CH₃⁸⁺ as a rhombus: a lower bound from the local energy, built term by term

An electron moves around these fixed nuclei, with positions (x, y, z) in bohr:
  1: charge 6 at (0.004, 0, 0)
  2: charge 1 at (−0.484, 0, 0)
  3: charge 1 at (−0.24, 0.14, 0)
  4: charge 1 at (−0.24, −0.14, 0)
E is the ground-state energy. In atomic units, without the constant repulsion between the nuclei, H = −∇²/2 + V, where V is the sum over the nuclei of −(charge)/(distance from the nucleus). Write Δ for ∇².
A variational calculation with many Gaussians gives E ≈ −26.954 (computed). The task is to prove a lower bound without a basis set.

Terms that are alike share a coefficient, and are written as sums:
  Σ is over all the nuclei
  Σ_A is over nucleus 1
  Σ_B is over nucleus 2
  Σ_C is over nuclei 3 and 4
  Σ_K is over the pairs (1, 3) and (1, 4), 0.28 apart
  Σ_L is over the pairs (2, 3) and (2, 4), 0.28 apart
  Σ_U is over the triple (2, 3, 4)
Inside a sum, a, b and d are the electron's distances from the first, second and third nucleus. So |∇a| = 1 and Δa = 2/a, and c = ∇a·∇b is the cosine of the angle between the directions to the two nuclei. Also r² = x² + y² + z².

The local energy of φ = exp(−S) is
  W = Hφ/φ = V + ΔS/2 − |∇S|²/2.
For any state ψ, integration by parts gives ⟨ψ|H − W|ψ⟩ = ∫|∇ψ − ψ∇φ/φ|²/2 ≥ 0, so E ≥ inf W (Barta's inequality). Here S must be finite inside the region. It may have cusps, but no kink across a surface, which would add a delta function to W. W is concave in the coefficients of S, so optimizing them is a convex problem with one constraint for each configuration, and only a few constraints are active. Adding a multiple of f to S changes W at the rate Δf/2 − ∇S·∇f. It can raise the best bound by at most its coefficient times the sum of these rates, weighted by the active constraints' Lagrange multipliers. Limits are for ε → 0⁺. Where W diverges, the constraint is that its leading coefficient is not negative, and the rates are those of that coefficient. The rates use the printed coefficients. Multipliers and optimized values are only computed. The multipliers add up to 1, apart from those where W diverges, and negligible ones are left out. “Proved” means that W ≥ the bound was verified for all configurations by interval arithmetic on boxes, with 1/r as a coordinate far away, and with each pole bounded through its coefficient. Proved bounds are rounded down, and the gaps and their percentages come from the bounds and E as printed.

Start with S = α Σ_A(a) + β Σ_B(a) + γ Σ_C(a), a product of orbitals on all the nuclei. W's poles at the nuclei must not be negative, so α ≥ 6, β ≥ 1 and γ ≥ 1. But far away all the ∇a are parallel, so |∇S|² tends to at least 81, and the best bound is only −81/2. S needs each cusp only near its own nucleus.

Each new term comes from a scan of simple ones, with additive constants sized from the variational calculation. Every candidate in turn is added, with all the coefficients roughly optimized, and one is picked by how close its bound comes to the computed E, with a penalty for a long formula. The other candidates shown are sampled afterwards, favouring those that gain, but leaving out any that beat it or nearly tie. Pairs of the candidates shown are tried too, though some may be skipped. A pair is kept only if it looks clearly better than those tried that include the term picked and have no tiny coefficient. The search also tries dropping a term that it added earlier, or changing any additive constant in it. These tries are reported only when they are adopted.

Round 1. About 290 candidates are tried for a term δf, including these:
  f = ln(5 Σ_A(exp(−6a)) + Σ_B(exp(−6a)) + Σ_C(exp(−6a))).
  f = Σ_K(1/(a² + b²)), Δf = Σ_K(−12/(a² + b²)² + 8a²/(a² + b²)³ + 8b²/(a² + b²)³ + 16abc/(a² + b²)³).
  f = Σ_K((a − b)⁴), Δf = Σ_K(8(a − b)³/a − 8(a − b)³/b + 24(1 − c)(a − b)²).
  f = ln(10 Σ_A(exp(−3a)) + Σ_B(exp(−3a)) + Σ_C(exp(−3a))).
  f = Σ_C(ln(0.1 + a²)), Δf = Σ_C(6/(0.1 + a²) − 4a²/(0.1 + a²)²).
  f = z²/(0.01 + r²), Δf = 2/(0.01 + r²) − 14z²/(0.01 + r²)² + 8r²z²/(0.01 + r²)³.
  f = Σ_C(ln(0.5 + a)), Δf = Σ_C(2/(a(0.5 + a)) − 1/(0.5 + a)²).
With all the coefficients optimized again:
  f | best δ | bound
  ln(5 Σ_A(exp(−6a)) + Σ_B(exp(−6a)) + Σ_C(exp(−6a))) | −0.39 | −27.7
  Σ_K(1/(a² + b²)) | no gain (meaning under about 1% of what is left to gain)
  Σ_K((a − b)⁴) | −7.4 | −31.1
  ln(10 Σ_A(exp(−3a)) + Σ_B(exp(−3a)) + Σ_C(exp(−3a))) | −1.9 | −27.5
  Σ_C(ln(0.1 + a²)) | no gain
  z²/(0.01 + r²) | no gain
  Σ_C(ln(0.5 + a)) | 2.8 | −31.2
Keep ln(10 Σ_A(exp(−3a)) + Σ_B(exp(−3a)) + Σ_C(exp(−3a))), so that S = α Σ_A(a) + β Σ_B(a) + γ Σ_C(a) + δ ln(10 Σ_A(exp(−3a)) + Σ_B(exp(−3a)) + Σ_C(exp(−3a))).
With δ = −1.9, γ = 0.11, β = −0.03 and α = 0.95, E ≥ −27.52 is proved, which leaves a gap of 0.57 to the computed E.
At the optimum, the active constraints are:
  (1) (−0.04, 0, 0.17), 0.18 from nucleus 1: multiplier 0.73
  (2) (0.09, 0, 0), 0.086 from nucleus 1: multiplier 0.16
  (3) (−0.28, 0.2, 0), 0.072 from nucleus 3: multiplier 0.11

Round 2. About 260 candidates are tried for a term ηf, including these:
  f = Σ_A(ln(0.01 + a²)), Δf = Σ_A(6/(0.01 + a²) − 4a²/(0.01 + a²)²).
  f = y²/(0.1 + r²), Δf = 2/(0.1 + r²) − 14y²/(0.1 + r²)² + 8r²y²/(0.1 + r²)³.
  f = Σ_K(a/(0.5 + b)), Δf = Σ_K(2/(a(0.5 + b)) − 2a/(b(0.5 + b)²) − 2c/(0.5 + b)² + 2a/(0.5 + b)³).
  f = Σ_A(a²/(0.5 + a)), Δf = Σ_A(6/(0.5 + a) − 6a/(0.5 + a)² + 2a²/(0.5 + a)³).
With all the coefficients optimized again:
  f | rates at (1), (2), (3) | weighted sum | best η | bound
  Σ_A(ln(0.01 + a²)) | −16, 56, −24 | −5.4 | −0.025 | −27.41
  y²/(0.1 + r²) | 7.7, 9.3, −4.1 | 6.7 | 0.0071 | −27.47
  Σ_K(a/(0.5 + b)) | −1.8, 9.9, −18 | −1.7 | −0.18 | −27.18
  Σ_A(a²/(0.5 + a)) | 0.61, 2.6, −1.7 | 0.67 | 0.35 | −27.34
Keep Σ_K(a/(0.5 + b)), so that S = α Σ_A(a) + β Σ_B(a) + γ Σ_C(a) + δ ln(10 Σ_A(exp(−3a)) + Σ_B(exp(−3a)) + Σ_C(exp(−3a))) + η Σ_K(a/(0.5 + b)).
With η = −0.18, δ = −1.59, γ = 0.04, β = 0.12 and α = 2.22, E ≥ −27.19 is proved, which leaves a gap of 0.24.
At the optimum, the active constraints are:
  (1) (−0.006, 0.081, 0.092), 0.12 from nucleus 1: multiplier 0.69
  (2) (−0.27, 0.26, 0), 0.12 from nucleus 3: multiplier 0.2
  (3) (−0.81, 0, 0), 0.33 from nucleus 2: multiplier 0.11

Round 3. About 260 candidates are tried for a term ζf, including these:
  f = Σ_C(√(0.05 + a²)), Δf = Σ_C(3/√(0.05 + a²) − a²/((0.05 + a²)√(0.05 + a²))).
  f = Σ_C(√(0.1 + a²)), Δf = Σ_C(3/√(0.1 + a²) − a²/((0.1 + a²)√(0.1 + a²))).
  f = Σ_K((a − b)²/(a + b)²), Δf = Σ_K(4(a − b)/(a(a + b)²) − 4(a − b)/(b(a + b)²) + 4(1 − c)/(a + b)² − 4(a − b)²/(a(a + b)³) − 4(a − b)²/(b(a + b)³) + 12(1 + c)(a − b)²/(a + b)⁴).
  f = Σ_L(ln(a² + b²)), Δf = Σ_L(12/(a² + b²) − 4a²/(a² + b²)² − 4b²/(a² + b²)² − 8abc/(a² + b²)²).
With all the coefficients optimized again:
  f | rates at (1), (2), (3) | weighted sum | best ζ | bound
  Σ_C(√(0.05 + a²)) | 2.2, 0.17, −9.4 | 0.52 | 0.22 | −27.137
  Σ_C(√(0.1 + a²)) | 2.2, 0.076, −8.7 | 0.58 | 0.28 | −27.081
  Σ_K((a − b)²/(a + b)²) | 24, 3.4, 0.89 | 17 | 0.0021 | −27.155
  Σ_L(ln(a² + b²)) | −5.4, −6.3, −46 | −10 | −0.0082 | −27.126
Keep Σ_C(√(0.1 + a²)), so that S = α Σ_A(a) + β Σ_B(a) + γ Σ_C(a) + δ ln(10 Σ_A(exp(−3a)) + Σ_B(exp(−3a)) + Σ_C(exp(−3a))) + η Σ_K(a/(0.5 + b)) + ζ Σ_C(√(0.1 + a²)).
With ζ = 0.28, η = −0.11, δ = −1.855, γ = −0.019, β = −0.174 and α = 1.287, E ≥ −27.085 is proved, which leaves a gap of 0.13.
At the optimum, the active constraints are:
  (1) (−0.042, 0, 0.124), 0.13 from nucleus 1: multiplier 0.49
  (2) (−0.21, 0, 0.44), 0.46 from nuclei 3 and 4: multiplier 0.26
  (3) (0.07, 0, 0), 0.066 from nucleus 1: multiplier 0.11
  (4) (−0.38, 0.54, 0), 0.42 from nucleus 3: multiplier 0.06
  (5) (−0.27, 0.17, 0), 0.042 from nucleus 3: multiplier 0.05
  (6) (−0.16, 0, 0), 0.16 from nuclei 1, 3 and 4: multiplier 0.03

Round 4. About 250 candidates are tried for a term κf, including these:
  f = Σ_U(1/(a + b + d)).
  f = ln(0.03 Σ_A(exp(−8a)) + Σ_B(exp(−8a)) + Σ_C(exp(−8a))).
  f = Σ_L(ln(a² + b²)).
  f = y²/(0.1 + r²).
  f = 1/Σ(a), for which, with m for the sum, ∇m = Σ((1)∇a), Δm = Σ(2/a) and Δf = 2|∇m|²/m³ − Δm/m².
With all the coefficients optimized again:
  f | rates at (1), (2), (3), (4), (5), (6) | weighted sum | best κ | bound
  Σ_U(1/(a + b + d)) | 1.5, 7.4, 12, 6.5, −31, −45 | 1.5 | no gain
  ln(0.03 Σ_A(exp(−8a)) + Σ_B(exp(−8a)) + Σ_C(exp(−8a))) | −5.9, 31, 21, 36, −100, −44 | 3.3 | 0.013 | −27.057
  Σ_L(ln(a² + b²)) | 9.0, −31, −44, −36, 59, 110 | −4.4 | −0.00080 | −27.079
  y²/(0.1 + r²) | 8.5, 3.0, 9.5, −5.0, −2.6, 8.0 | 5.8 | 0.0060 | −27.053
  1/Σ(a) | 0.32, 5.7, 8.4, 4.5, −9.6, −38 | 1.2 | no gain
Keep y²/(0.1 + r²), so that S = α Σ_A(a) + β Σ_B(a) + γ Σ_C(a) + δ ln(10 Σ_A(exp(−3a)) + Σ_B(exp(−3a)) + Σ_C(exp(−3a))) + η Σ_K(a/(0.5 + b)) + ζ Σ_C(√(0.1 + a²)) + κy²/(0.1 + r²).
With κ = 0.006, ζ = 0.3, η = −0.1, δ = −1.893, γ = −0.02, β = −0.208 and α = 1.153, E ≥ −27.056 is proved, which leaves a gap of 0.10.
At the optimum, the active constraints are:
  (1) (0.049, 0.089, 0), 0.10 from nucleus 1: multiplier 0.41
  (2) (−0.18, 0, 0.06), 0.16 from nuclei 3 and 4: multiplier 0.19
  (3) (−0.3, 0.51, 0), 0.37 from nucleus 3: multiplier 0.18
  (4) (−0.18, 0, 0.36), 0.39 from nuclei 3 and 4: multiplier 0.13
  (5) (−0.09, 0, 0.14), 0.17 from nucleus 1: multiplier 0.07
  (6) (−0.28, 0.17, 0), 0.050 from nucleus 3: multiplier 0.02

Round 5. About 240 candidates are tried for a term νf, including these:
  f = x²/√(0.1 + r²), Δf = −7x²/((0.1 + r²)√(0.1 + r²)) + 3r²x²/((0.1 + r²)²√(0.1 + r²)) + 2/√(0.1 + r²).
  f = ln(Σ_A(exp(−6a)) + Σ_B(exp(−6a)) + 30 Σ_C(exp(−6a))).
  f = Σ_L((a − b)²), Δf = Σ_L(12 − 4a/b − 4b/a − 4c).
  f = ln(0.1 Σ_A(exp(−3a)) + Σ_B(exp(−3a)) + Σ_C(exp(−3a))).
  f = x²/√(0.01 + r²), Δf = −7x²/((0.01 + r²)√(0.01 + r²)) + 3r²x²/((0.01 + r²)²√(0.01 + r²)) + 2/√(0.01 + r²).
With all the coefficients optimized again:
  f | rates at (1), (2), (3), (4), (5), (6) | weighted sum | best ν | bound
  x²/√(0.1 + r²) | 1.8, −3.0, −0.43, 0.48, 1.2, −4.3 | 0.15 | no gain
  ln(Σ_A(exp(−6a)) + Σ_B(exp(−6a)) + 30 Σ_C(exp(−6a))) | 6.3, −28, 25, 19, −8.5, −65 | 2.3 | 0.0094 | −27.043
  Σ_L((a − b)²) | −1.0, 2.4, 0.31, 1.3, 1.2, −1.0 | 0.33 | 0.061 | −27.039
  ln(0.1 Σ_A(exp(−3a)) + Σ_B(exp(−3a)) + Σ_C(exp(−3a))) | 3.5, −17, 12, 8.0, −6.0, −21 | 0.57 | 0.053 | −27.042
  x²/√(0.01 + r²) | 2.93, −7.37, −0.222, 0.820, 1.31, −5.14 | −0.14 | no gain
Some of their pairs, including the one that looked best, as νf + τg:
  f | g | best ν, τ | bound
  x²/√(0.1 + r²) | Σ_L((a − b)²) | 0.014, 0.082 | −27.033
  x²/√(0.1 + r²) | ln(Σ_A(exp(−6a)) + Σ_B(exp(−6a)) + 30 Σ_C(exp(−6a))) | 0.028, 0.021 | −27.020
  ln(Σ_A(exp(−6a)) + Σ_B(exp(−6a)) + 30 Σ_C(exp(−6a))) | Σ_L((a − b)²) | 0.0050, 0.045 | −27.038
  x²/√(0.1 + r²) | x²/√(0.01 + r²) | 0.022, −0.0081 | −27.051
Keep x²/√(0.1 + r²) and ln(Σ_A(exp(−6a)) + Σ_B(exp(−6a)) + 30 Σ_C(exp(−6a))), so that S = α Σ_A(a) + β Σ_B(a) + γ Σ_C(a) + δ ln(10 Σ_A(exp(−3a)) + Σ_B(exp(−3a)) + Σ_C(exp(−3a))) + η Σ_K(a/(0.5 + b)) + ζ Σ_C(√(0.1 + a²)) + κy²/(0.1 + r²) + νx²/√(0.1 + r²) + τ ln(Σ_A(exp(−6a)) + Σ_B(exp(−6a)) + 30 Σ_C(exp(−6a))).
With τ = 0.021, ν = 0.028, κ = 0.006, ζ = 0.396, η = −0.067, δ = −2.133, γ = 0.006, β = −0.329 and α = 0.4194, E ≥ −27.023 is proved, which leaves a gap of 0.069.

In all, S = 0.4194 Σ_A(a) − 0.329 Σ_B(a) + 0.006 Σ_C(a) − 2.133 ln(10 Σ_A(exp(−3a)) + Σ_B(exp(−3a)) + Σ_C(exp(−3a))) − 0.067 Σ_K(a/(0.5 + b)) + 0.396 Σ_C(√(0.1 + a²)) + 0.006y²/(0.1 + r²) + 0.028x²/√(0.1 + r²) + 0.021 ln(Σ_A(exp(−6a)) + Σ_B(exp(−6a)) + 30 Σ_C(exp(−6a)))
gives E ≥ −27.023. The gap is 0.26% of the binding energy, −E.